Temple and Schur bounds for Cr₂V₂ as an open chain of 4

Sites 1, 2 are Cr³⁺ (s = 3/2); sites 3, 4 are V⁴⁺ (s = 1/2). H = Σ J Sᵢ·Sⱼ over 3 bonds (model values, cm⁻¹):
J = 40 on 3–4
J = 10 on 1–2, 2–3
Bound E(S), the lowest energy of total spin S, and find the ground state's spin.

Bounds are rounded outwards (lower ones down, upper ones up), and the squared elements w and the terms of Schur's sum are rounded up. Errors and differences come from the printed numbers.

With S(…) summing spins, H is H₀ = 40 S₃·S₄ + 10 S(1,3,4)·S₂ plus V = −10 S₂·S₄. If S(3,4) and S(1,3,4) have spins a and b, H₀ has Kambe's levels ε = 20 a(a+1) − 5 b(b+1) + 5 S(S+1) − 48.75. Also −10 S₂·S₄ ≥ −10×(3/2)×(1/2) = −7.5.

By Weyl, a sector's nth level is at least its nth ε − 7.5; ρ is this bound for n = 2. Its first Kambe state has ⟨H⟩ = η ≥ E, where each bond of V adds J × projection factors × the dot product of the groups it joins. V's squared elements w to other states follow from 6j symbols, and only nonzero ones are listed. Temple gives E ≥ η − Σw/(ρ − η) if η < ρ. The Schur complement gives E ≥ L if L < ρ and Σ w/(ε − 7.5 − L) ≤ η − L.

S = 1, 4 multiplets: (a, b) = (0, 3/2) at ε = −57.5, (1, 5/2) at −42.5, (1, 3/2) at −17.5, (1, 1/2) at −2.5.
  η = −57.5 + 0 = −57.5, and ρ = −50.
  To (1, 5/2) at −42.5: w = 10²×9/40 = 22.5
  To (1, 3/2) at −17.5: w = 10²×121/240 < 50.42
  To (1, 1/2) at −2.5: w = 10²×5/24 < 20.84
  Temple: E ≥ −57.5 − 93.76/7.5 ≥ −70.01, worse than Weyl's −65.
  Schur: L = −61.29 works, as 22.5/11.29 + 50.42/36.29 + 20.84/51.29 ≤ 1.993 + 1.39 + 0.407 = 3.79 ≤ 3.79.

S = 0, 2 multiplets: (a, b) = (0, 3/2) at ε = −67.5, (1, 3/2) at −27.5.
  η = −67.5 + 0 = −67.5, and ρ = −35.
  To (1, 3/2) at −27.5: w = 10²×15/16 = 93.75
  Temple: E ≥ −67.5 − 93.75/32.5 ≥ −70.39.
  Schur: L = −70.17 works, as 93.75/35.17 ≤ 2.666 ≤ 2.67.

Diagonalization certifies −59.861 ≤ E(1) ≤ −59.860. Errors from that upper end, relative to η − E ≈ −57.5 + 59.86 = 2.36, with Schur and Ritz keeping the lowest Kambe states exactly:
  Weyl: ≥ −65 (218%)
  Temple: ≥ −70.01 (430%)
  1 state: ≥ −61.29 (61%), ≤ −57.5 (100%)
  2 states: ≥ −60.41 (23%), ≤ −58.35 (64%)
  3 states: ≥ −59.877 (0.72%), ≤ −59.63 (9.7%)
Second-order perturbation theory, −57.5 − 22.5/15 − 50.42/40 − 20.84/55 ≈ −60.64, is too low by 33% of η − E.

For other spins Weyl gives E(2) ≥ −45 from (0, 3/2), E(3) ≥ −15 from (0, 3/2), E(4) ≥ 40 from (1, 5/2). So S = 0 is lowest, by between −59.861 + 67.5 = 7.639 and −59.86 + 70.17 = 10.31 cm⁻¹.